Lower bounds from smaller clusters, for charges (−2, +3, +3, −2, −2) of masses (10, 3, 3, 1, 1)

Five point charges move in continuous three-dimensional space, with H = Σ pᵢ²/2mᵢ + Σᵢ<ⱼ qᵢqⱼ/rᵢⱼ and ħ = 1. Particles 1 to 5 have charges −2, +3, +3, −2, −2 and masses 10, 3, 3, 1, 1. E is the bottom of the spectrum, at zero total momentum, with identical particles symmetric in space. Labels such as 12 name groups of particles. Bound E by splitting H.

Bounds are rounded outwards (lower ones down, upper ones up). Gaps, and percentages of them, come from the printed numbers.

If H is split into pieces, E is at least the sum of their ground energies. An attraction −g/r with kinetic energy νk²/2, where the momentum k is conjugate to the separation, has the ground energy −g²/(2ν). An isolated pair has ν = 1/mᵢ + 1/mⱼ:
attracting pairs | g | ν | energy alone
12, 13 | 6 | 13/30 | −41.54
24, 25, 34, 35 | 6 | 4/3 | −13.5

Drop the repulsions (14, 15, 23, 45) and divide each particle's kinetic energy equally among its attractions. Rounded down, the pairs get ν₁₂ = ν₁₃ = 0.1611; ν₂₄ = ν₂₅ = ν₃₄ = ν₃₅ = 11/18, so E ≥ −½[2 × 36/0.1611 + 4 × 36/(11/18)] ≥ −341.29. Better, particle 1 gives 0.5 to 12 and 0.5 to 13; 2 gives all to 12; 3 gives all to 13; 4 gives 0.5 to 24 and 0.5 to 34; 5 gives 0.5 to 25 and 0.5 to 35. Then ν₁₂ = ν₁₃ = 0.3833; ν₂₄ = ν₂₅ = ν₃₄ = ν₃₅ = 0.5, and E ≥ −½[2 × 36/0.3833 + 4 × 36/0.5] ≥ −237.93.

At zero total momentum p₁ can be eliminated, and any combination Σcₙpₙ with cⱼ − cᵢ = 1 (and c₁ = 0) is conjugate to the separation of i and j. A semidefinite program picks
k₁₂ = p₂ + 0.17p₃ + 0.379p₄ + 0.379p₅, ν₁₂ = 0.375
k₁₃ = 0.17p₂ + p₃ + 0.379p₄ + 0.379p₅, ν₁₃ = 0.375
k₂₄ = −0.17p₂ + 0.057p₃ + 0.83p₄ − 0.003p₅, ν₂₄ = 0.718
k₂₅ = −0.17p₂ + 0.057p₃ − 0.003p₄ + 0.83p₅, ν₂₅ = 0.718
k₃₄ = 0.057p₂ − 0.17p₃ + 0.83p₄ − 0.003p₅, ν₃₄ = 0.718
k₃₅ = 0.057p₂ − 0.17p₃ − 0.003p₄ + 0.83p₅, ν₃₅ = 0.718
To three decimals, Σνk² is 0.432p₂² + 0.432p₃² + 1.097p₄² + 1.097p₅² + 0.199p₂·p₃ + 0.198p₂·p₄ + 0.198p₂·p₅ + 0.198p₃·p₄ + 0.198p₃·p₅ + 0.201p₄·p₅, and twice the kinetic energy is 0.433p₂² + 0.433p₃² + 1.1p₄² + 1.1p₅² + 0.2p₂·p₃ + 0.2p₂·p₄ + 0.2p₂·p₅ + 0.2p₃·p₄ + 0.2p₃·p₅ + 0.2p₄·p₅. Unrounded, the latter minus the former is positive semidefinite. So E ≥ −½[2 × 36/0.375 + 4 × 36/0.718] ≥ −196.28.

A triple can also keep part of a repulsion. Each takes a positive part of the kinetic form, which fixes its three ν (rounded here, with their shares of the isolated values; the rest of each is spent in triples that lack that pair). Its energy is at least inf (hφ)/φ for its Hamiltonian h and any φ > 0 (Barta). Here log φ is a polynomial of 255 terms in compactified distances, and Bernstein expansions verify the infimum. With optimized shares:
123: potential −3.78/r₁₂ − 3.78/r₁₃ + 4.14/r₂₃, with ν₁₂ = 0.2390 (55%), ν₁₃ = 0.2390 (55%), ν₂₃ = 0.1922 (29%). Its pair 12 alone would have −29.89, and the triple is above −30.201.
124 (and likewise 125, 134, 135): potential −1.11/r₁₂ − 2.04/r₂₄ + 2/r₁₄, with ν₁₂ = 0.08881 (20%), ν₂₄ = 0.29373 (22%), ν₁₄ = 0.06518 (5.9%). Its pair 24 alone would have −7.084, and the triple is above −7.159.
245 (and likewise 345): potential −1.8/r₂₄ − 1.8/r₂₅ + 2/r₄₅, with ν₂₄ = 0.2739 (21%), ν₂₅ = 0.2739 (21%), ν₄₅ = 0.1446 (7.2%). Its pair 24 alone would have −5.915, and the triple is above −5.969.
234 (and likewise 235): potential −2.16/r₂₄ − 2.16/r₃₄ + 2.43/r₂₃, with ν₂₄ = 0.4607 (35%), ν₃₄ = 0.4607 (35%), ν₂₃ < 0.0001. Its pair 24 alone would have −5.064, and the triple is above −5.538.
So E ≥ −30.201 − 4 × 7.159 − 2 × 5.969 − 2 × 5.538 ≥ −81.86.

From above, 300 correlated Gaussians give E ≤ −61.57, in ball arithmetic. Relative to that energy:
pieces | E ≥ | gap | seconds
pairs, equal shares | −341.29 | 454% | –
pairs, tuned shares | −237.93 | 286% | –
pairs, mixed momenta | −196.28 | 219% | 0.03
triples | −81.86 | 33% | 89
Thus −81.86 ≤ E ≤ −61.57, from the row for triples. Triples close 85% of the gap that pairs leave.

The rest is uncertified. The triples' own trial energies add up to −80.95, so up to about 4.5% of their gap comes from bounding them, and the rest from the splitting. With the repulsions dropped, the best triples would give about −191. In the Gaussian state the repulsion is 23.7 (14, 15), 29.3 (23) and 9.12 (45), or 46% of the pairs' gap of 134.71. Each triple's mean in that state exceeds its bound. The last column is the loss, relative to |E|, of the best splitting without that triple and its copies.
triple | mean | excess, over all copies | loss without it
123 | −28.545 | 1.656 | 33%
124 (×4) | −4.985 | 8.696 | 39%
245 (×2) | −3.585 | 4.768 | 8.3%
234 (×2) | −2.961 | 5.154 | 26%

The relaxations' optimal ⟨1/r⟩, beside the Gaussian state's:
pairs | coupling | pairs' optimum | triples' optimum | Gaussians
12, 13 | −6 | 16.0 | 8.9 | 8.56
14, 15 | +4 | dropped | 1.6 | 2.96
23 | +9 | dropped | 2.0 | 3.26
24, 25, 34, 35 | −6 | 8.36 | 3.7 | 3.44
45 | +4 | dropped | 0.69 | 2.28